Weighted cluster bounds for the ionic t–V model on a chain with triangles and four sites per cell at n = 1/2

Spinless fermions move on an infinite one-dimensional lattice with sites A, B, C and D in each cell. Each cell's bonds, with the far end's cell offset in brackets, are of five types:
  α: A–B
  β: B–C
  γ: B–D
  δ: C–D
  ζ: C–C(1)
Coordination numbers are 1 for A, 3 for B, 4 for C, and 2 for D.

  H = Σ_bonds [−t T_ij + V q_i q_j] + Σ_sites ε q_i,

with T_ij = c†_i c_j + h.c. and q_i = n_i − ½. Here t = 1 and V = −1; ε = 2 on A; ε = −2 on B, C and D. There are n = 1/2 fermions per site, or 2 per cell, and e is the ground-state energy per site. How well do clusters of 2 to 14 sites bound e from below?

Bounds are rounded outwards (lower ones down, upper ones up), and levels are rounded down unless marked “about”. Unless stated otherwise, gaps and percentages come from the printed numbers.

Single bonds. Sharing each site's terms equally among its bonds writes H − μ Σ q_i, with μ = −0.8, as a sum of two-site operators h.
  α, 1 per cell (1 = A, 2 = B): h = −T_12 − q_1 q_2 + 2.8 q_1 − 0.4 q_2. With N = 0 to 2 fermions the lowest levels are −1.45, 0.25 − 0.2√89 ≥ −1.6368 and 0.95.
  β, 1 per cell (1 = B, 2 = C): h = −T_12 − q_1 q_2 − 0.4 q_1 − 0.3 q_2. The levels are 0.1, 0.25 − 0.05√401 ≥ −0.7513 and −0.6.
  γ, 1 per cell (1 = B, 2 = D): h = −T_12 − q_1 q_2 − 0.4 q_1 − 0.6 q_2. The levels are 0.25, 0.25 − 0.1√101 ≥ −0.7550 and −0.75.
  δ, 1 per cell (1 = C, 2 = D): h = −T_12 − q_1 q_2 − 0.3 q_1 − 0.6 q_2. The levels are 0.2, 0.25 − 0.05√409 ≥ −0.7612 and −0.7.
  ζ, 1 per cell (1 = C, 2 = C): h = −T_12 − q_1 q_2 − 0.3(q_1 + q_2). The levels are 0.05, −0.75 and −0.55.
A cell has ⟨Σ q_i⟩ = 0, so e ≥ [−1.6368 − 0.7513 − 0.755 − 0.7612 − 0.75]/4 ≥ −1.1636.

Upper bounds come from trial states. Uncorrelated sites, filled at random so as to minimize just the on-site terms, have energy −73/144. A Hartree–Fock state in a doubled cell (densities that differ by up to 0.61 on equivalent sites) gives e ≤ −0.88920. Matrix-product states of bond dimension 16 and 100 give e ≤ −0.89054 and −0.89055. A gap is the distance from a lower bound to −0.89055, relative to the energy −73/144 + 0.89055 ≈ 0.38361 gained over the uncorrelated sites.

Anderson's clusters. Averaging a ground state over the lattice's symmetries keeps its energy and gives equivalent terms equal means. So if a cluster operator h has the same total coefficient, for each type of term, as one cell of H − μ Σ q_i, then 4e = ⟨h⟩, which is at least the lowest level λ of h over all sectors of particle number. Each bound has its own best μ, and a cluster's means refer to a mixture of the lowest states of h with the right density. Several clusters (I, II, …) may share h, and then their λ add. In equal sharing, each of them counts once for every symmetric copy that it has per cell. The table gives the lower bound on e when each total is shared equally, and when the shares are optimized. Sites are named by position, so B1 is site B of cell 1.
row | sites | shape | bonds | largest sector | equal weights | optimized | gap | seconds
(a) | B0 C0 D0; A0 B0 C0; B0 C0 C1 | triangle; path; path | 1β 1γ 1δ; 1α 1β; 1β 1ζ | 3 | −1.04797 | −0.97073 | 21% | <0.1
(b) | B0 C0 D0; A0 B0 D0; C0 D0 C1 | triangle; path; path | 1β 1γ 1δ; 1α 1γ; 1δ 1ζ | 3 | −1.04383 | −0.97419 | 22% | <0.1
(c) | A0 B0 C0 D0; B0 C0 D0 C1 | triangle, one dangling site; triangle, one dangling site | 1α 1β 1γ 1δ; 1β 1γ 1δ 1ζ | 6 | −0.98117 | −0.93874 | 13% | <0.1
(d) | A0 B0 C0 D0 C1 | triangle, two dangling sites | 1α 1β 1γ 1δ 1ζ | 10 | −0.93775 | −0.93656 | 12% | <0.1
(e) | A0 B0 C0 D0 B1 C1 | triangle, three dangling sites | 1α 2β 1γ 1δ 1ζ | 20 | −0.98182 | −0.93290 | 11% | <0.1
(f) | C0 A1 B1 C1 D1 C2 | triangle, three dangling sites | 1α 1β 1γ 1δ 2ζ | 20 | −0.92983 | −0.91369 | 6.0% | <0.1
(g) | A0 B0 C0 D0 B1 C1 D1 | two triangles, one dangling site | 1α 2β 2γ 2δ 1ζ | 35 | −0.95350 | −0.92979 | 10% | 0.1
(h) | C0 D0 A1 B1 C1 D1 C2 | triangle, four dangling sites | 1α 1β 1γ 2δ 2ζ | 35 | −0.96533 | −0.91298 | 5.8% | <0.1
(i) | A0 B0 C0 D0 A1 B1 C1 D1 | two triangles, two dangling sites | 2α 2β 2γ 2δ 1ζ | 70 | −0.92966 | −0.92966 | 10% | <0.1
(j) | A0 B0 C0 D0 A1 B1 C1 D1 C2 | two triangles, three dangling sites | 2α 2β 2γ 2δ 2ζ | 126 | −0.91989 | −0.90758 | 4.4% | 0.3
(k) | B0 C0 D0 A1 B1 C1 D1 B2 C2 D2 | three triangles, one dangling site | 1α 3β 3γ 3δ 2ζ | 252 | −0.93366 | −0.90642 | 4.1% | 0.4
(l) | C0 A1 B1 C1 D1 A2 B2 C2 D2 C3 | two triangles, four dangling sites | 2α 2β 2γ 2δ 3ζ | 252 | −0.91896 | −0.90172 | 2.9% | 0.2
(m) | A0 B0 C0 D0 A1 B1 C1 D1 A2 B2 C2 D2 | three triangles, three dangling sites | 3α 3β 3γ 3δ 2ζ | 924 | −0.90940 | −0.90393 | 3.5% | 0.7
(n) | B0 C0 D0 A1 B1 C1 D1 A2 B2 C2 D2 B3 C3 D3 | four triangles, two dangling sites | 2α 4β 4γ 4δ 3ζ | 3432 | −0.92487 | −0.89845 | 2.1% | 5
(o) | C0 A1 B1 C1 D1 A2 B2 C2 D2 A3 B3 C3 D3 C4 | three triangles, five dangling sites | 3α 3β 3γ 3δ 4ζ | 3432 | −0.91303 | −0.89694 | 1.7% | 4
With equal weights (e), (g), (h), (k), (n) and (o) each lose to some smaller cluster. Optimized, (j) with 9 sites beats every equal-weight row. At equal size, optimized (h) beats (g), (l) beats (k) and (o) beats (n) despite having fewer bonds.

Number the sites as listed, from 1. Row (a) has bonds β 12, γ 13, δ 23 in I, α 12, β 23 in II and β 12, ζ 23 in III. Its optimized weights, at μ = −1.14, round to
  h on I = −0.51 T_12 − T_13 − T_23 + 0.67 q_1 q_2 − q_1 q_3 − q_2 q_3 − 0.61 q_1 − 0.38 q_2 − 0.86 q_3.
  h on II = −T_12 − q_1 q_2 + 3.14 q_1 − 0.23 q_2.
  h on III = −0.49 T_12 − T_23 − 1.67 q_1 q_2 − q_2 q_3 − 0.02 q_1 − 0.14 q_2 − 0.34 q_3.
With 0, 1, 2, … fermions the lowest levels are about 0.59, −1.259, −1.254, −1.258 on I; −1.705, −1.709, −1.709, 1.20 on II; −0.42, −0.918, −0.916, −0.918 on III. The proved minima give e ≥ [−1.25853 − 1.70940 − 0.91830]/4 ≥ −0.97156. A separate certificate, not shown, has less rounded coefficients, and its own minima over all particle numbers give −0.97073.

Row (e) has bonds α 12, β 23 56, γ 24, δ 34, ζ 36. Its optimized weights, at μ = −1.31, round to
  h = −T_12 − 0.89 T_23 − 0.11 T_56 − T_24 − T_34 − T_36 − q_1 q_2 − 0.8 q_2 q_3 − 0.2 q_5 q_6 − q_2 q_4 − q_3 q_4 − q_3 q_6 + 3.31 q_1 − 0.72 q_2 + 0.03 q_5 − 0.5 q_3 − 0.19 q_6 − 0.69 q_4.
The levels are about −1.87, −3.41, −3.731, −3.737, −3.732, −3.65, −0.63. The proved minimum gives e ≥ −3.73668/4 = −0.93417. A separate certificate with less rounded coefficients gives −0.93290.

Row (f) has bonds α 23, β 34, γ 35, δ 45, ζ 14 46. Its optimized weights, at μ = −1.42, round to
  h = −T_23 − T_34 − T_35 − T_45 − (T_14 + T_46)/2 − q_2 q_3 − q_3 q_4 − q_3 q_5 − q_4 q_5 − (q_1 q_4 + q_4 q_6)/2 + 3.42 q_2 − 0.58 q_3 + 0.02(q_1 + q_6)/2 − 0.6 q_4 − 0.58 q_5.
The levels are about −2.09, −3.51, −3.654, −3.653, −3.656, −3.54, −0.41. The proved minimum gives e ≥ −3.65625/4 ≥ −0.91407. A separate certificate with less rounded coefficients gives −0.91369.

Row (h) has bonds α 34, β 45, γ 46, δ 12 56, ζ 15 57. In its certificate, at μ = −1.41, h is the sum over rows of the coefficient times the average of the operators.
operators | equal share | mean at equal shares (uncertified) | optimized coefficient, rounded
T_ij on δ bonds, total −1:
  T_12 | 1/2 | 0.22 | −0.05
  T_56 | 1/2 | 0.19 | −0.95
T_ij on ζ bonds, total −1:
  T_15 | 1/2 | 0.54 | −0.51
  T_57 | 1/2 | 0.52 | −0.49
q_i q_j on δ bonds, total −1:
  q_1 q_2 | 1/2 | 0.12 | −0.13
  q_5 q_6 | 1/2 | −0.003 | −0.87
q_i q_j on ζ bonds, total −1:
  q_1 q_5 | 1/2 | −0.06 | −0.5
  q_5 q_7 | 1/2 | −0.05 | −0.5
q_i on C, total −0.59:
  q_1 | 1/3 | 0.31 | 0.01
  q_5 | 1/3 | 0.06 | −0.61
  q_7 | 1/3 | 0.34 | 0.01
q_i on D, total −0.59:
  q_2 | 1/2 | 0.43 | 0.01
  q_6 | 1/2 | 0.02 | −0.6
The terms that leave no choice add −T_34 − T_45 − T_46 − q_3 q_4 − q_4 q_5 − q_4 q_6 + 3.41 q_3 − 0.59 q_4.
The levels are about −2.07, −3.51, −3.649, −3.652, −3.652, −3.654, −3.55, −0.43. The proved minimum gives e ≥ −3.65375/4 ≥ −0.91344. A separate certificate with less rounded coefficients gives −0.91298. Equal weights let ⟨q_2⟩ exceed ⟨q_6⟩ by 0.41, and the optimum brings both to about 0.20.

Reweighting (h) gains 0.05235, or 70% of its gap at equal weights. By the unrounded bounds of separate runs, reweighting only q_i gives 39% of that gain, only q_i q_j gives 12% and only T_ij gives under 1%. Reweighting all but q_i gives 39%, all but q_i q_j gives 94% and all but T_ij gives 56%.

The gap 0.02243 of (h) splits among the terms of H by the difference of their uncertified means:
term | coefficient per site | mean in the bound | in the best trial state | part of the gap
T_ij on α bonds | −0.25 | 0.2479 | 0.2589 | −0.0028
T_ij on β bonds | −0.25 | 0.3326 | 0.3138 | 0.0047
T_ij on γ bonds | −0.25 | 0.3848 | 0.3504 | 0.0086
T_ij on δ bonds | −0.25 | 0.2768 | 0.3103 | −0.0084
T_ij on ζ bonds | −0.25 | 0.5383 | 0.4453 | 0.0233
q_i q_j on α bonds | −0.25 | −0.0635 | −0.0748 | 0.0028
q_i q_j on β bonds | −0.25 | 0.0256 | 0.0300 | −0.0011
q_i q_j on γ bonds | −0.25 | 0.0207 | 0.0447 | −0.0060
q_i q_j on δ bonds | −0.25 | 0.0413 | 0.0349 | 0.0016
q_i q_j on ζ bonds | −0.25 | −0.0436 | −0.0369 | −0.0017
q_i on A | 0.5 | −0.4728 | −0.4714 | 0.0007
q_i on B | −0.5 | 0.1024 | 0.1237 | −0.0107
q_i on C | −0.5 | 0.1662 | 0.1498 | 0.0082
q_i on D | −0.5 | 0.2041 | 0.1978 | 0.0032

Result: −0.89694 ≤ e ≤ −0.89055, a gap of 1.7%. The lower bound comes from row (o), by a separate certificate that is not shown.